Two qubits with YY coupling, and one mode with bond coupling

With Pauli matrices X, Y, Z and an untruncated oscillator a, in units of a's quantum,
H = 1.5Z₁ + 3Z₂ − 0.25Y₁Y₂ + a†a + Y₁Y₂(a + a†).
Bound the ground energy E from below, by sums of squares and by constraints on the ground state's moments.

Bounds are rounded outwards (lower ones down, upper ones up). Gaps and percentages come from the printed numbers, unless stated otherwise.

H is real and commutes with Z₁Z₂. A Ritz state with up to 8 quanta gives E ≤ −4.62176292, which is S ≈ 0.115 below the uncoupled level at −4.507. Dropping the square A†A with A = Y₁Y₂ + a leaves −1 + 1.5Z₁ + 3Z₂ − 0.25Y₁Y₂, so E ≥ −5.5070, a gap of 7.7 S.

Any other squares A†A may be dropped too, if what remains acts on the qubits alone. Letting A combine a, a† and qubit operators of the same symmetry gives −4.6249, closing 99.6% of that gap. No single further pair of terms, a Pauli operator times a lowering and a raising operator, gains much.

Pruned and rounded, such a certificate is H = R + Σ Qᵢⱼvᵢ†vⱼ, with Q positive semidefinite and given by its lower triangle:
v = (Z₂, X₁X₂, iX₁Y₂, iY₁X₂, Y₁Y₂, a, a†),
Q = [0.02; −0.06, 0.53; 0.05, −0.35, 0.62; 0.07, −0.31, 0.32, 0.95; 0.06, −0.12, 0.6, 0.98, 1.56; −0.03, 0.17, 0.19, 0.26, 0.72, 0.89; 0.03, −0.17, 0.19, 0.26, 0.28, 0, 0.11].
Expanding reproduces H's terms with oscillators, here up to adjoints:
Y₁Y₂a: 0.72 + 0.28 = 1
a†a: 0.89 + 0.11 = 1
Z₂a: −0.03 + 0.03 = 0
X₁X₂a: 0.17 − 0.17 = 0
iX₁Y₂a: −0.19 + 0.19 = 0
iY₁X₂a: −0.26 + 0.26 = 0
What remains is R = −3.79 − 0.32Z₁ + 0.34Z₂ − 0.1X₁X₂ − 0.11Y₁Y₂ − 0.88Z₁Z₂, whose lowest eigenvalue gives E ≥ −4.693. This short version closes 92% of the first gap.

Allowing every A that is linear in the oscillator is the same as minimizing ⟨H⟩ over moments of degree 2 with all ⟨A†A⟩ ≥ 0, and gives −4.62202. An eigenstate also has ⟨[H, O]⟩ = 0, which that optimum violates. Of the most violated cases, these four gain most, with shares from unrounded bounds:
[H, Y₁Y₂a] = −1 − 3iX₁Y₂a − 6iY₁X₂a − Y₁Y₂a has the mean 0.0026. Imposed alone, it closes under 1% of what is left.
[H, X₁X₂a] = Z₁Z₂ − X₁X₂a + 6iX₁Y₂a + 3iY₁X₂a has the mean −0.0026. Imposed alone, it closes under 1% of what is left.
[H, Y₁Y₂a²] = −2a − 3iX₁Y₂a² − 6iY₁X₂a² − 2Y₁Y₂a² has the mean 0.0037. Imposed alone, it closes under 1% of what is left.
[H, X₁X₂a²] = 2Z₁Z₂a − 2X₁X₂a² + 6iX₁Y₂a² + 3iY₁X₂a² has the mean −0.0037. Imposed alone, it closes under 1% of what is left.
A ground state has ⟨O†[H, O]⟩ ≥ 0 as well, since O cannot lower its energy. One case limits the fourth moment:
O = a²: ⟨2Y₁Y₂a†²a + 2a†²a²⟩ ≤ 0.

In the table O runs over the products whose commutator fits the degree, and ⟨Oᵢ†[H, Oⱼ]⟩ is a positive matrix.
constraints | moments | lower bound | gap/S | time
degree 2: squares | 27 | −4.62202 | 0.0022 | 20 ms
and [H, O] | 27 | −4.621821 | 5.1e-4 | 20 ms
and O†[H, O] | 27 | −4.621821 | 5.1e-4 | 50 ms
degree 4: squares alone | 65 | −4.62202 | 0.0022 | 50 ms
and O†[H, O] for O = a² | 65 | −4.6217656 | 2.3e-5 | 40 ms
and [H, O] | 65 | −4.6217643 | 1.2e-5 | 40 ms
and O†[H, O] | 65 | −4.62176295* | 2.6e-7 | 0.1 s
*Proved, but the solver was too inaccurate to tell whether these constraints give more.
Squares of degree 4 alone gain nothing, as their quartic terms cannot cancel. The solver's residuals are bounded with the ground state's ‖aᵏψ‖ ≤ 1, which follows from taking those powers for O. Maximizing ⟨H⟩ under the last row's constraints gives E ≤ −4.6217629 with no trial state.

With ⟨H⟩ held below the Ritz bound, the sixth row encloses these moments of the equal mixture of ground states:
moment | first row's optimum (uncertified) | proved
⟨Z₁⟩ | −0.972 | [−0.9721, −0.9720]
⟨Z₂⟩ | −0.972 | [−0.9721, −0.9720]
⟨Y₁Y₂⟩ | 0.087 | [0.0872, 0.0873]
⟨Y₁Y₂a⟩ | −0.131 | [−0.1300, −0.1299]
⟨a²⟩ | 0.131 | [0.1299, 0.1300]
⟨a†a⟩ | 0.035 | [0.0340, 0.0341]